The electric field gradient at N11 in the guanine radical cation from density matrices under an energy cap

The guanine radical cation, C₅H₅N₅O⁺, has the SMILES Nc1nc2[nH]cnc2c(=O)[nH]1 when neutral, whose order numbers its heavy atoms. It is held planar, with these (y, z) in Å: N1 (0.53, 2.82), C2 (0.14, 1.55), N3 (1.13, 0.61), C4 (0.69, −0.63), N5 (1.43, −1.78), C6 (0.54, −2.82), N7 (−0.74, −2.42), C8 (−0.68, −1.09), C9 (−1.74, −0.09), O10 (−2.94, −0.25), N11 (−1.18, 1.24), H on N1 (1.53, 3.01), H on N1 (−0.11, 3.60). The other hydrogens lie on the outer bisectors, with N–H = 1.01 Å and C–H = 1.09 Å. Ĥ is the Coulomb Hamiltonian of 7 of its 13 valence π electrons (70 electrons in all are frozen) in 7 orbitals: π₄² π₅² π₆² π₇¹ of Hartree–Fock (ROHF) in 6-31G, and the lowest 3 of the 4 virtual π combinations closest to the STO-3G space. Its rounded integrals define a finite-basis problem, not the continuum one. Energies are in mEh, with totals counted from E(ROHF) = −538.872 Eh. The spin-averaged Fock levels are π₄ −636 (26% on N7), π₅ −618 (32% on N11), π₆ −607 (27% on N1), π₇ −361 (30% on C8), π₈ −3 (38% on C2), π₉ 15 (33% on C9) and π₁₀ 84 (27% on C6). Percentages are uncertified weights of orbitals on atoms and, below, of vectors in excitations i → a of the ROHF determinant (only the largest are listed).

ψ is the lowest of 784 ²A″ states (in Cs), and A is the electric field gradient at N11, Σq(3x² − r²)/r⁵ over all other charges q, about that nucleus (in a.u.). Operators are projected on these states. Enclose ⟨A⟩ in ψ by semidefinite programs over the 665 elements of the spin-averaged one- and two-electron density matrices, given the electron number N, the spin S and an upper bound U on the energy. Only the mean of S² is imposed, which is weaker than working in the state of largest S_z. Bounds are rounded outwards. Widths are taken from the printed bounds; other table entries, intermediate steps and diagnostics use unrounded values.

The one-electron matrix of A has the rounded eigenvalues −1.437, 0.002, 0.003, 0.006, 0.008, 0.009, 0.019, and the nuclei and frozen electrons add 1.005. Filling the unrounded ones from either end with 4 up spins and 3 down spins gives A₋ = −1.86 ≤ A ≤ A₊ = 1.09. Shell by shell, ROHF gives 1.0048 (nuclei and frozen electrons) + 2×0.0056 (π₄) − 2×0.6683 (π₅) − 2×0.3193 (π₆) + 0.0044 (π₇) ≈ −0.955. Every state has ⟨O†O⟩ ≥ 0 for O ~ aa (D), a†a† (Q) and a†a (G), and ⟨O†O + OO†⟩ ≥ 0 for aaa (T1). For O ~ a†a that keep its spin and spatial symmetry, the eigenstate ψ also obeys 21 Brillouin equations ⟨[Ĥ, O]⟩ = 0 (B) and, being the lowest, stability, ⟨[O†, [Ĥ, O]]⟩ ≥ 0 (St). So ⟨A⟩ lies between the extremes of A over all density matrices that pass these tests and have ⟨Ĥ⟩ ≤ U; no gap is needed. With U = −30.18, from full CI, verified dual solutions give these intervals, whose widths are in units of 0.0168, the distance from ROHF's −0.9547 to the uncertified true −0.9379:
conditions | largest block | seconds | energy ≥ | ⟨A⟩ | width
D and occupations ≤ 2 | 28 | 0.53 | −1287 | [−1.86, 1.09] | 180
DQ | 28 | 0.63 | −207 | [−1.60, 0.35] | 120
DQG | 49 | 1.1 | −50 | [−1.29, −0.52] | 46
DQG + B | 49 | 1.1 | −50 | [−1.04, −0.75] | 17
DQG + T1 | 112 | 3.0 | −35.7 | [−1.14, −0.71] | 26
DQG + T1 + B | 112 | 2.9 | −35.7 | [−1.00, −0.85] | 8.9

B removes 62% of the DQG width. It cannot raise the energy bound, since the relaxed set is closed under orbital rotations. T1 takes the distance from that bound to U from 19.82 to 5.52, for which a square-root law predicts a width of 0.77×√(5.52/19.82) ≈ 0.41; it is 0.43. Keeping occupations between 0 and 2, DQG + B gives [−1.09, −0.64] without D, [−1.07, −0.63] without Q and [−1.30, 0.18] without G.

On states of this N and S, with the squares O†O sorted by O's spin, the DQG certificates read, with rounded multipliers, A + 1.29 ⪰ 0.00888(U − Ĥ) + squares, whose mean in ψ includes 35% from singlet G, 28% from triplet G and 18% from singlet Q; and −0.52 − A ⪰ 0.0109(U − Ĥ) + squares, whose mean in ψ includes 40% from singlet G, 21% from triplet G and 19% from singlet D. DQG's extreme one-electron density matrices (uncertified) differ most in:
element | of A | at the minimum | in ψ | at the maximum
π₅–π₈ | 0.468 | −0.200 | 0.004 | 0.195
π₆–π₈ | 0.327 | −0.140 | 0.002 | 0.134
π₅–π₉ | 0.233 | −0.088 | −0.0003 | 0.080
π₅–π₁₀ | 0.154 | −0.056 | 0.002 | 0.068
The minimum has |⟨[Ĥ, O]⟩| = 170 for the rotation of π₅ into π₈, and a violated doublet T1 condition, led by a(π₆) a(π₆) a(π₈). The maximum has |⟨[Ĥ, O]⟩| = 180 for the rotation of π₅ into π₈, and a violated doublet T1 condition, led by a(π₇) a(π₇) a(π₉).

Looser caps give these intervals, beside the extremes over genuine states under the same cap:
cap U | all ²A″ states (uncertified) | DQG | DQG + B | DQG + B + St
none | – | [−1.86, 1.09] | [−1.84, 1.08] | [−1.71, 0.69]
0 (ROHF) | [−1.39, −0.42] | [−1.48, −0.26] | [−1.12, −0.58] | [−1.12, −0.58]
−29.0 (CISD) | [−1.04, −0.84] | [−1.30, −0.50] | [−1.05, −0.74] | [−1.05, −0.74]
−30.18 (full CI) | [−0.947, −0.929] | [−1.29, −0.52] | [−1.04, −0.75] | [−1.04, −0.75]

Under the ROHF cap, DQG + B gives a narrower interval than perfect knowledge of which density matrices belong to states would. With no cap, B and St leave 81% of DQG's interval, and B alone 99%. Every interval contains the ROHF value, −0.955, so the direction of the correlation shift is not decided. ⟨A⟩ is negative, as DQG is the first to prove.